One electron on the bare nuclei of C₅H₆O₂ (SMILES C=C/C=C/C(=O)O)

The 13 nuclei of C₅H₆O₂ are fixed by this idealized Z-matrix, in bohr and degrees:
C1
C2 C1 2.55
C3 C2 2.75 C1 123
C4 C3 2.55 C2 123 C1 180
C5 C4 2.75 C3 120 C2 180
O6 C5 2.3 C4 128 C3 0
O7 C5 2.55 C4 110 C3 180
H8 C1 2.05 C2 122 C3 0
H9 C1 2.05 C2 121 C3 180
H10 C2 2.05 C1 119 H8 180
H11 C3 2.05 C2 117 C1 0
H12 C4 2.05 C3 123 C2 0
H13 O7 1.85 C5 104 C4 180
One nonrelativistic electron in ℝ³ has H = −½Δ − Σ Zᵢ/rᵢ in atomic units. We enclose the deepest levels of this ion, C₅H₆O₂⁵¹⁺.

Bounds are rounded outwards (lower ones down, upper ones up). Percentages come from the printed numbers.

Near a nucleus Z, the other 12 attract by Φ + U₁ + U₂ + …, where the multipole Uₗ has the angular mean square (Mₗrˡ)²/(2l+1), so M₁ is the field. Its 1s level should be near e = −Z²/2 − Φ. Distances are shown rounded, but all sums use them unrounded.
C1: Φ = 6/2.55 + 6/4.66 + 6/6.99 + 6/9.25 + 8/9.85 + 8/11.3 + 2×1/2.05 + 1/3.97 + 1/5.08 + 1/7.74 + 1/12.7 ≈ 8.299, so e ≈ −26.299. The fields, 0.92 from C2, 0.28 from C3, 0.24 from H8, 0.24 from H9 and 8 more, combine to M₁ = 1.34; M₂ = 0.457 and M₃ = 0.212.
C2: Φ = 6/2.55 + 6/2.75 + 6/4.66 + 6/7.17 + 8/8.21 + 8/8.998 + 1/4.03 + 1/4.01 + 1/2.05 + 1/4.11 + 1/5.20 + 1/10.5 ≈ 10.040, so e ≈ −28.040. The fields, 0.92 from C1, 0.79 from C3, 0.28 from C4, 0.24 from H10 and 8 more, combine to M₁ = 0.885; M₂ = 0.550 and M₃ = 0.247.
C3: Φ = 6/4.66 + 6/2.75 + 6/2.55 + 6/4.59 + 8/5.46 + 8/6.72 + 1/5.17 + 1/6.52 + 1/4.13 + 1/2.05 + 1/4.05 + 1/8.05 ≈ 11.234, so e ≈ −29.234. The fields, 0.92 from C4, 0.79 from C2, 0.28 from C5, 0.28 from C1 and 8 more, combine to M₁ = 0.752; M₂ = 0.618 and M₃ = 0.239.
C4: Φ = 6/6.99 + 6/4.66 + 6/2.55 + 6/2.75 + 8/4.54 + 8/4.34 + 1/7.71 + 1/8.67 + 1/5.11 + 1/3.99 + 1/2.05 + 1/5.89 ≈ 11.633, so e ≈ −29.633. The fields, 0.92 from C3, 0.79 from C5, 0.42 from O7, 0.39 from O6 and 8 more, combine to M₁ = 0.984; M₂ = 0.616 and M₃ = 0.248.
C5: Φ = 6/9.25 + 6/7.17 + 6/4.59 + 6/2.75 + 8/2.3 + 8/2.55 + 1/9.53 + 1/11.1 + 1/7.85 + 1/4.99 + 1/4.11 + 1/3.49 ≈ 12.643, so e ≈ −30.643. The fields, 1.5 from O6, 1.2 from O7, 0.79 from C4, 0.28 from C3 and 8 more, combine to M₁ = 0.231; M₂ = 0.823 and M₃ = 0.464.
O6: Φ = 6/9.85 + 6/8.21 + 6/5.46 + 6/4.54 + 6/2.3 + 8/4.24 + 1/9.64 + 1/11.8 + 1/9.32 + 1/4.92 + 1/6.26 + 1/4.22 ≈ 9.150, so e ≈ −41.150. The fields, 1.1 from C5, 0.44 from O7, 0.29 from C4, 0.20 from C3 and 8 more, combine to M₁ = 2.05; M₂ = 0.601 and M₃ = 0.224.
O7: Φ = 6/11.3 + 6/8.998 + 6/6.72 + 6/4.34 + 6/2.55 + 8/4.24 + 1/11.8 + 1/13.0 + 1/9.20 + 1/7.46 + 1/4.59 + 1/1.85 ≈ 8.872, so e ≈ −40.872. The fields, 0.92 from C5, 0.44 from O6, 0.32 from C4, 0.29 from H13 and 8 more, combine to M₁ = 1.78; M₂ = 0.470 and M₃ = 0.195.

Cutting space into disjoint balls and their exterior, with Neumann conditions, lowers every level. For a nucleus alone in a ball of radius d, the slopes of hydrogen's regular s and p solutions at Zd give floors, in units of Z²: O (d = 0.9) has its first two levels above −0.501×64 and −0.167×64; C (d = 0.8) has its first two levels above −0.509×36 and −0.193×36; H (d = 0.6) has no level under −2.557. In C5's ball the others attract by at most Σ Z/(distance − 0.8) ≈ 6/8.45 + 6/6.37 + 6/3.79 + 6/1.95 + 8/1.5 + 8/1.75 + 1/8.73 + 1/10.3 + 1/7.05 + 1/4.19 + 1/3.31 + 1/2.69, which rounds up to 17.5. The exterior's potential is harmonic, so it is lowest on some ball's surface. For each ball, here are that attraction, the floors under its first two levels, and the floor under the potential on its surface.
ball | others | first | second | surface
C1 | 10.7 | −29.1 | −17.7 | −18.2
C2 | 13.2 | −31.6 | −20.2 | −20.7
C3 | 14.7 | −33.1 | −21.7 | −22.2
C4 | 15.3 | −33.7 | −22.3 | −22.8
C5 | 17.5 | −35.9 | −24.5 | −25.0
O6 | 12.2 | −44.3 | −22.9 | −21.1
O7 | 11.9 | −44.0 | −22.6 | −20.8
H11 (the worst H) | 14.3 | −16.9 | – | −16.0
So at most 7 levels lie under ρ = −25, set by C5's surface, and the ground energy is at least −44.3, against −1352 for the united atom.

With that count, Temple's lower bound lies about σ²/(−25 − e) under the energy of a trial function with variance σ². A plain 1s has σ² ≈ M₁²/Z² + 9M₂²/2Z⁴ + 45M₃²/Z⁶. The factor 1 + Σ Uₗ(1/(lZ²) + r/((l+1)Z)), over l ≤ L, cancels those multipoles and gains about 9M₁²/4Z⁴ + 15M₂²/2Z⁶ + 525M₃²/8Z⁸.
C1: σ² ≈ 1.34²/36 + 0.457²/288 + 0.212²/1037 ≈ 0.051, and with every remainder bounded it is at most 0.052, costing 0.052/1.30 = 0.040. Polarizing gains 0.0031 + 3.4×10⁻⁵ + 1.8×10⁻⁶, and leaves σ² ≤ 0.0013, 0.00018, 0.00012 for L = 1, 2, 3.
C2: σ² ≈ 0.885²/36 + 0.550²/288 + 0.247²/1037 ≈ 0.023, and with every remainder bounded it is at most 0.024, costing 0.024/3.04 = 0.0079. Polarizing gains 0.0014 + 4.9×10⁻⁵ + 2.4×10⁻⁶, and leaves σ² ≤ 0.0013, 0.00011, 2.8×10⁻⁵ for L = 1, 2, 3.
C3: σ² ≈ 0.752²/36 + 0.618²/288 + 0.239²/1037 ≈ 0.017, and with every remainder bounded it is at most 0.018, costing 0.018/4.23 = 0.0043. Polarizing gains 0.00098 + 6.1×10⁻⁵ + 2.2×10⁻⁶, and leaves σ² ≤ 0.0016, 9.7×10⁻⁵, 2.2×10⁻⁵ for L = 1, 2, 3.
C4: σ² ≈ 0.984²/36 + 0.616²/288 + 0.248²/1037 ≈ 0.028, and with every remainder bounded it is at most 0.029, costing 0.029/4.63 = 0.0063. Polarizing gains 0.0017 + 6.1×10⁻⁵ + 2.4×10⁻⁶, and leaves σ² ≤ 0.0015, 0.00012, 3.7×10⁻⁵ for L = 1, 2, 3.
C5: σ² ≈ 0.231²/36 + 0.823²/288 + 0.464²/1037 ≈ 0.0040, and with every remainder bounded it is at most 0.0043, costing 0.0043/5.64 = 0.00076. Polarizing gains 9.3×10⁻⁵ + 0.00011 + 8.4×10⁻⁶, and leaves σ² ≤ 0.0028, 0.00029, 3.2×10⁻⁵ for L = 1, 2, 3.
O6: σ² ≈ 2.05²/64 + 0.601²/910 + 0.224²/5825 ≈ 0.066, and with every remainder bounded it is at most 0.067, costing 0.067/16.2 = 0.0041. Polarizing gains 0.0023 + 1.0×10⁻⁵ + 2.0×10⁻⁷, and leaves σ² ≤ 0.00062, 5.7×10⁻⁵, 4.3×10⁻⁵ for L = 1, 2, 3.
O7: σ² ≈ 1.78²/64 + 0.470²/910 + 0.195²/5825 ≈ 0.050, and with every remainder bounded it is at most 0.050, costing 0.050/15.9 = 0.0031. Polarizing gains 0.0017 + 6.3×10⁻⁶ + 1.5×10⁻⁷, and leaves σ² ≤ 0.00037, 3.4×10⁻⁵, 2.5×10⁻⁵ for L = 1, 2, 3.

Lehmann's method treats the 7 functions together: if (H−λ)(H−ρ) is negative on the span of m of them, m levels lie between λ and ρ. Terms between sites are bounded by Cauchy–Schwarz. This and Ritz's upper bounds take 1.1 s of interval arithmetic. The table has each level's enclosure without polarization, its widths before rounding as L grows, and the best enclosure.
level | near | L=0 | widths at L=1, 2, 3 | best | width/Φ
1 | O6 | [−41.1540, −41.1498] | 4×10⁻⁵, 3×10⁻⁶, 2×10⁻⁶ | [−41.152153, −41.152150] | 3×10⁻⁵%
2 | O7 | [−40.8752, −40.8720] | 2×10⁻⁵, 2×10⁻⁶, 1×10⁻⁶ | [−40.873784, −40.873782] | 2×10⁻⁵%
3 | C5 | [−30.64336, −30.64259] | 0.0005, 5×10⁻⁵, 8×10⁻⁶ | [−30.642818, −30.642809] | 7×10⁻⁵%
4 | C4 | [−29.6392, −29.6329] | 0.0003, 3×10⁻⁵, 1×10⁻⁵ | [−29.63474, −29.63472] | 0.0002%
5 | C3 | [−29.2382, −29.2340] | 0.0004, 3×10⁻⁵, 8×10⁻⁶ | [−29.235123, −29.235114] | 8×10⁻⁵%
6 | C2 | [−28.0474, −28.0398] | 0.0004, 3×10⁻⁵, 9×10⁻⁶ | [−28.041224, −28.041213] | 0.0001%
7 | C1 | [−26.339, −26.299] | 0.0009, 0.0001, 8×10⁻⁵ | [−26.30275, −26.30266] | 0.001%

The O levels spread over at least 0.278, from O6 up to O7. The C levels spread over at least 4.34, from C5 up to C1. To more digits C1's e is in [−26.2994702, −26.2994701], so level 7 lies between 0.00318 and 0.00328 below it. The balls' −44.3 was 7.6% too low.